Lowest level of a hexomino with repulsive and attractive walls

A · ·
B C D
E F ·

In the union of these 6 unit squares, a particle has the energy ∫|∇ψ|² + ∮αψ², so that ∂ψ/∂n + αψ = 0 on the boundary. Here α = −1.5 along the left of ABE, the right of D and the bottom of D; and α = 1 on every other wall. Bound the lowest eigenvalue λ, in the continuum, and decide its sign. Which shared edges matter most to the lower bound?

Bounds are rounded outwards (lower ones down, upper ones up). Gaps and losses come from the printed numbers.

A constant ψ gives λ ≤ (1×7 − 1.5×5)/6 = −1/12. Along a straight run of squares, the energy per unit probability is at least the lowest level of an interval with the same length and end coefficients.

direction | runs | length | α at the ends | level ≥
along x | A | 1 | −1.5, 1 | −2.341
along x | BCD | 3 | −1.5, −1.5 | −2.344
along x | EF | 2 | −1.5, 1 | −2.255
along y | ABE | 3 | 1, 1 | 0.434
along y | CF | 2 | 1, 1 | 0.740
along y | D | 1 | −1.5, 1 | −2.341

No square's two runs are cheaper than D's, so slicing gives λ ≥ −4.685.

From above, try a piecewise bilinear ψ with these corner values:

 0  0  ·  ·
 0  0  1  3
 0  0  1 13
 0  0  0  ·

Summed over A to F, ∫|∇ψ|² = (0 + 0 + 6 + 544 + 0 + 4)/6 = 277/3 and ∫ψ² = (0 + 0 + 12 + 976 + 0 + 4)/36 = 248/9. The integral of ψ² is 400/3 where α = −1.5 and 5 where α = 1. So λ ≤ −231/62 ≤ −3.725.

Hersch's method gives each shared edge its own number p, and adds p∫ψ² over that edge to the energy on one side and −p∫ψ² on the other, which changes nothing in total. Each square then separates into intervals with these Robin coefficients at their ends (α at walls), and λ is at least the lowest square's level. The table gives each interval's two coefficients and its ground state, with rounded constants and coordinates measured within the square, and adds up the exact levels, each rounded down.

square | x ends: ground state | y ends: ground state | level ≥
A | (−1.5, 1): cosh(1.53(1−x) + 0.78) | (−1.4, 1): cosh(1.43(1−y) + 0.87) | −2.341 − 2.042 = −4.383
B | (−1.5, −2.1): cosh(2.31x − 0.78) | (0, 1.4): cos(0.967y) | −5.320 + 0.934 = −4.386
C | (2.1, −2.6): cosh(2.60x + 1.1) | (2.5, 1): sin(1.57y + 0.56) | −6.776 + 2.479 = −4.297
D | (2.6, −1.5): sinh(1.45x + 0.63) | (−1.5, 1): cosh(1.53(1−y) + 0.78) | −2.116 − 2.341 = −4.457
E | (−1.5, −2): cosh(2.24x − 0.81) | (1, 0): cos(0.860(1−y)) | −5.026 + 0.740 = −4.286
F | (2, 1): cos(1.51x − 0.92) | (1, −2.5): cosh(2.51y + 0.42) | 2.278 − 6.321 = −4.043

Hence λ ≥ −4.457, set by D. Subdividing tightens this. Each row below uses the optimal p on its grid for the lower bound, and Rayleigh–Ritz with piecewise biquadratic functions for the upper one. The best trial state's kinetic energy is 4.79. Graded parts grow as 1:3:5:… from both ends.

parts per side | numbers p | functions | lower | upper | gap/kinetic energy | time
1 | 6 | 37 | −4.453 | −4.332 | 2.5% | 8 ms
2 equal | 36 | 121 | −4.426 | −4.377 | 1.0% | 10 ms
4 graded | 168 | 433 | −4.403 | −4.389 | 0.29% | 40 ms
8 graded | 720 | 1633 | −4.3955 | −4.3920 | 0.073% | 80 ms
16 graded | 2976 | 6337 | −4.39329 | −4.39243 | 0.018% | 0.4 s

The attraction pulls λ below zero, which the constant trial state is the first to prove.

The undivided squares give −4.453 with optimal p. Here one edge at a time is held at p = 0, a plain Neumann cut, and the others are re-optimized.

edge | size of its best p | λ ≥ | loss
C–D | 2.64 | −4.971 | 0.518
C–F | 2.58 | −4.488 | 0.035
B–C | 2.14 | −4.455 | 0.002
E–F | 2.04 | −4.455 | 0.002
A–B | 1.42 | −4.453 | <0.001
B–E | 0.05 | −4.453 | <0.001